Bounds on the magnetization curve of the spin-1/2 Heisenberg antiferromagnet on the staggered dimer square lattice, J = (1/3, 1/2, 1)

Spins 1/2 sit on the infinite staggered dimer square lattice. Its 2D cell has two sites (A1, A2), and A2(−1,1) is A2 shifted by (−1,1) cells. Each cell's four bonds form three symmetry classes:
class 1, J₁ = 1/3: A1–A2 (making dimers)
class 2, J₂ = 1/2: A1–A2(−1,1) (making dimers)
class 3, J₃ = 1: A1–A2(−1,0), A1–A2(0,1) (making chains)
H = Σ J Sᵢ·Sⱼ − h Σ Sᶻᵢ counts each bond once, with ħ = 1. Bound the ground-state energy per site e at every h ≥ 0, and the field h* at which all spins become polarized.

Decimal bounds and ranges are rounded outwards (lower ends down, upper ends up). Gaps and the trial energy's size come from the rounded bounds.

Let c₁, c₂, c₃ be the mean of ⟨S·S⟩ over each class, and m that of ⟨Sᶻ⟩. Then e = (1/6)c₁ + (1/4)c₂ + c₃ − hm. A piece with total spin T has Tᶻ ≤ T, so any rising line under its levels, plotted against T, is an operator inequality in Tᶻ. Averaged over the piece's symmetry copies, it holds for these means in any state. S₁, S₂, … are a piece's spins as listed, and a sum of spins shares its letter with its quantum number.

The bond A1–A2 has levels −3/4, 1/4 at T = 0, 1, so c₁ ≥ max[−3/4, 2m − 3/4].
The bond A1–A2(−1,1) likewise gives c₂ ≥ max[−3/4, 2m − 3/4].
The bond A1–A2(−1,0) likewise gives c₃ ≥ max[−3/4, 2m − 3/4].
(a) On the four-arm star {A1, A2, A2(−1,0), A2(0,1), A2(−1,1)}, K = S₂+S₃+S₄+S₅ and T = S₁+K give S₁·K = (1/2)T(T+1) − (1/2)K(K+1) − 3/8. Its lowest level for each T is −1, −3/2, 1 at T = 1/2, 3/2, 5/2, and Tᶻ averages to 5m. So
  c₁ + c₂ + 2c₃ ≥ max[−3/2, (25/2)m − 21/4].
(b) On the two-arm star {A1, A2(−1,0), A2(0,1)}, K = S₂+S₃ and T = S₁+K give S₁·K = (1/2)T(T+1) − (1/2)K(K+1) − 3/8. Its lowest level for each T is −1, 1/2 at T = 1/2, 3/2, and Tᶻ averages to 3m. So
  2c₃ ≥ max[−1, (9/2)m − 7/4].
(c) On the three-arm star {A1, A2(−1,0), A2(0,1), A2(−1,1)}, K = S₂+S₃+S₄ and T = S₁+K give S₁·K = (1/2)T(T+1) − (1/2)K(K+1) − 3/8. Its lowest level for each T is −3/4, −5/4, 3/4 at T = 0, 1, 2, and Tᶻ averages to 4m. So
  c₂ + 2c₃ ≥ max[−5/4, 8m − 13/4].
(d) On the square {A1, A1(1,0), A2, A2(0,1)} (opposite corners first), K = S₁+S₂, L = S₃+S₄ and T = K+L give K·L = (1/2)T(T+1) − (1/2)L(L+1) − (1/2)K(K+1). Its lowest level for each T is −2, −1, 1 at T = 0, 1, 2, and Tᶻ averages to 4m. So
  c₁ + c₂ + 2c₃ ≥ max[−2, 4m − 2, 8m − 3].

Minimizing e under these, with c₁ ≤ 1/4, c₂ ≤ 1/4, c₃ ≤ 1/4 and |m| ≤ 1/2, gives a broken line:
h | optimal c₁, c₂, c₃ | optimal m | e ≥
0 to 5/3 | −1/4, −1/4, −1/2 | 1/8 | −29/48 − (1/8)h
5/3 to 13/6 | −1/12, −5/12, −5/12 | 1/6 | −77/144 − (1/6)h
13/6 to 17/6 | −1/4, −1/4, −1/4 | 1/4 | −17/48 − (1/4)h
above 17/6 | 1/4, 1/4, 1/4 | 1/2 | 17/48 − (1/2)h
As e is concave in h, and its slope is at least −1/2, only the corners need proof, each by a positive combination of the inequalities:
  h = 0: e = (1/6)(c₁ + c₂ + 2c₃) + (1/2)c₃ + (1/12)(c₂ + 2c₃) ≥ −1/4 − 1/4 − 5/48 = −29/48
  h = 5/3: e = (1/2)(c₃ − 2m) + (1/12)(c₂ + 2c₃) + (1/6)(c₁ + c₂ + 2c₃ − 4m) ≥ −3/8 − 5/48 − 1/3 = −13/16
  h = 13/6: e = (1/12)(c₂ − 2m) + (2/3)(c₃ − 2m) + (1/6)(c₁ + c₂ + 2c₃ − 4m) ≥ −1/16 − 1/2 − 1/3 = −43/48
  h = 17/6: e = (1/6)(c₁ − 2m) + (1/4)(c₂ − 2m) + (c₃ − 2m) ≥ −1/8 − 3/16 − 3/4 = −17/16

Trial states give upper bounds. In the cone state the spins have azimuth 0° at A1, 180° at A2 in every cell, and one polar angle θ. So e ≤ −(17/48) sin²θ + (17/48) cos²θ − (1/2)h cos θ, which is least at cos θ = (6/17)h, up to 1.
State 1 has A1 down and the rest up: c₁ = −1/4, c₂ = −1/4, c₃ = −1/4 and m = 0, so e ≤ −17/48.
State 2 has all spins up: c₁ = 1/4, c₂ = 1/4, c₃ = 1/4 and m = 1/2, so e ≤ 17/48 − (1/2)h.

The pieces are added one at a time below. Gaps are relative to 0.354, the size of the trial energy at h = 0. The last column is what the inequalities allow once e is at most the trial energy, before that is rounded.
h | e ≥ from bonds | with (a) | with (b) | with (c) | with (d) | e ≤ | gap | m over its saturated value
0 | −1.063 | −0.771 | −0.646 | −0.605 | −0.605 | −0.354 (state 1) | 71% | ≤ 0.50
0.5 | −1.063 | −0.771 | −0.688 | −0.667 | −0.667 | −0.376 (cone) | 82% | ≤ 0.59
1 | −1.063 | −0.771 | −0.750 | −0.730 | −0.730 | −0.442 (cone) | 81% | ≤ 0.68
1.5 | −1.063 | −0.813 | −0.813 | −0.813 | −0.792 | −0.552 (cone) | 68% | ≤ 0.77
2 | −1.063 | −0.907 | −0.907 | −0.907 | −0.869 | −0.707 (cone) | 46% | 0.10 to 0.86
2.5 | −1.063 | −1.000 | −1.000 | −1.000 | −0.980 | −0.905 (cone) | 21% | 0.24 to 0.95

Above h = 17/6 the lower bound equals the polarized state's energy, so h* ≤ 17/6 < 2.834. The cone is lower than that state up to h = 17/6. So h* = 17/6 exactly.